Casimir bounds for spins 3/2 on a heptagonal antiprism

All 14 sites have spin s = 3/2. H = Σ J Sᵢ·Sⱼ over 28 bonds:
J = 1 on 1–2, 1–7, 2–3, 3–4, 4–5, 5–6, 6–7, 8–9, 8–14, 9–10, 10–11, 11–12, 12–13, 13–14
J = −1 on 1–8, 1–9, 2–9, 2–10, 3–10, 3–11, 4–11, 4–12, 5–12, 5–13, 6–13, 6–14, 7–8, 7–14
Bound E₀, the lowest of its 2.7×10⁸ energies, by splitting H into solvable pieces.

Bounds are rounded outwards (lower ones down, upper ones up). Gaps, the slack and its shares come from the printed numbers.

If H is a sum of pieces, E₀ is at least the sum of their lowest eigenvalues. S(A) sums the spins on the sites A, so S(A)² = Σ s(s+1) + 2Σ Sᵢ·Sⱼ. Two such spins of sizes a and b, coupled to c (written a ⊗ b → c), have S(A)·S(B) = [c(c+1) − a(a+1) − b(b+1)]/2. Images are under the 28 symmetries generated by (2 7)(3 6)(4 5)(8 9)(10 14)(11 13), (1 2 3 4 5 6 7)(8 9 10 11 12 13 14) and (1 8 7 14 6 13 5 12 4 11 3 10 2 9).

Minimizing each bond, E₀ ≥ −14×(3/2)×(3/2 + 1) − 14×(3/2)×(3/2) = −84. That would need S₁·S(2,7) = −2×3.75 = −7.5, below its minimum −6.

A star is a site with some of its neighbours. A linear program shares the couplings among stars:
  0.5 S₁·S(2,7) ≥ −0.5×(3/2)×(3 + 1) = −3 [14 images]
  −S₁·S₈ ≥ −(3/2)×(3/2) = −2.25 [14 images]
Pairs in several pieces get their full J: 2×0.5 = 1 on 1–2 (and pairs equivalent by symmetry). So E₀ ≥ −14×3 − 14×2.25 = −73.5. Triangles such as S(1,2,9)² gain nothing. Bicliques such as S(1,8)·S(7,9) gain nothing.

S(A)², S(B)² and S(A)·S(B) commute, so mixed pieces are solvable too, bonded or not:
  0.125 S₁·S(2,7) ≥ −0.125×(3/2)×(3 + 1) = −0.75 [14 images]
  −0.5 S₁·S(8,9) + 0.375 S(8,9)² is least at 3/2 ⊗ 1 → 5/2: −0.5×1.5 + 0.375×2 = 0 [14 images]
Pairs in several pieces get their full J: 0.75 + 2×0.125 = 1 on 1–2; −2×0.5 = −1 on 1–8 (and pairs equivalent by symmetry). Subtract the squares' s(s+1) terms, 10.5×3.75 = 39.375. So E₀ ≥ −14×0.75 − 39.375 = −49.875.

Any state's mean energy bounds E₀ from above. A collinear state with 2, 4, 7, 8, 10, 12 down frustrates 1–8, 2–9, 3–10, 4–11, 5–6, 5–12, 7–14, 13–14 and gives −20×2.25 + 8×2.25 = −27. In a coupled state Sᵢ acts as gᵢS(A) (projection theorem), with g = 1 at first. Joining A to B adds the energy K times the product S(A)·S(B), where K = Σ J gᵢgⱼ over the bonds between them:
  Align S(1,11) to 3: g = 1/2.
  Align S(4,6,9) to 9/2: g = 1/3.
  Align S(5,8) to 3: g = 1/2.
  Align S(7,10) to 3: g = 1/2.
  Align S(12,14) to 3: g = 1/2.
  S(12,14) with S₁₃, 3 ⊗ 3/2 → 3/2: product (3.75 − 12 − 3.75)/2 = −6, K = 2×1×(1/2) = 1, energy −6; g scales by (12 − 6)/3.75 = 8/5 and −3/5.
  S₂ with S(12,13,14), 3/2 ⊗ 3/2 → 3: product (12 − 3.75 − 3.75)/2 = 2.25, K = 0, energy 0; g scales by 1/2 and 1/2.
  S(2,12,13,14) with S₃, 3 ⊗ 3/2 → 3/2: product (3.75 − 12 − 3.75)/2 = −6, K = 1×(1/2) = 0.5, energy −3; g scales by (12 − 6)/3.75 = 8/5 and −3/5.
  S(1,11) with S(2,3,12,13,14), 3 ⊗ 3/2 → 3/2: product (3.75 − 12 − 3.75)/2 = −6, K = 1×(1/2)×(4/5) − 1×(−3/5)×(1/2) + 1×(1/2)×(16/25) = 1.02, energy −6.12; g scales by (12 − 6)/3.75 = 8/5 and −3/5.
  S(1,2,3,11,12,13,14) with S(7,10), 3/2 ⊗ 3 → 3/2: product (3.75 − 3.75 − 12)/2 = −6, K = 2×1×(1/2)×(4/5) − 1×(−12/25)×(1/2) − 1×(9/25)×(1/2) − 1×(−48/125)×(1/2) = 1.052, energy −6.312; g scales by (3.75 − 6)/3.75 = −3/5 and 8/5.
  S(1,2,3,7,10…14) with S(5,8), 3/2 ⊗ 3 → 9/2: product (24.75 − 3.75 − 12)/2 = 4.5, K = −1×(−12/25)×(1/2) − 1×(1/2)×(4/5) − 1×(144/625)×(1/2) − 1×(−108/625)×(1/2) + 1×(144/625)×(1/2) = −0.0736, energy −0.3312; g scales by (3.75 + 4.5)/24.75 = 1/3 and 2/3.
  S(1,2,3,5,7,8,10…14) with S(4,6,9), 9/2 ⊗ 9/2 → 0: product (0 − 24.75 − 24.75)/2 = −24.75, K = 596/1125, energy −13.112.
So E₀ ≤ −6 − 3 − 6.12 − 6.312 − 0.3312 − 13.112 = −34.8752, with S = 0.

method | certified E₀ | relative gap to −42.607
28 bonds | ≥ −84.000 | 97.2%
+ 154 stars | ≥ −73.500 | 73%
+ 14 triangles | ≥ −73.500 | 73%
+ 14 bicliques | ≥ −73.500 | 73%
28 pieces as above | ≥ −49.875 | 17%
best mixed pieces found on pairs, ≤ 6 connected sites, stars or bicliques (<0.1 s) | ≥ −49.857 | 17%
SDP, ⟨O†O⟩ ≥ 0 for O linear in the spins (7 moments, <0.1 s) | ≥ −58.984 | 38%
SDP, O quadratic (194 moments, 0.3 s) | ≥ −43.860 | 2.9%
collinear | ≤ −27.000 | 37%
coupled | ≤ −34.875 | 18%
matrix-product state (80 multiplets kept, S = 0, 4 s) | ≤ −42.607 | 0

Uncertified ⟨Sᵢ·Sⱼ⟩, averaged over images, in the matrix-product state (coupled state in brackets): −2.58 (−2.12) on 1–2, 0.46 (0.37) on 1–8. The last split's slack, −42.607 + 49.875 = 7.268, divides among its pieces by how far their means in that state (from unrounded correlations) exceed their minima:
piece | mean | minimum | share with images
−0.5 S₁·S(8,9) + 0.375 S(8,9)² | 0.415 | 0 | 80%
0.125 S₁·S(2,7) | −0.646 | −0.75 | 20%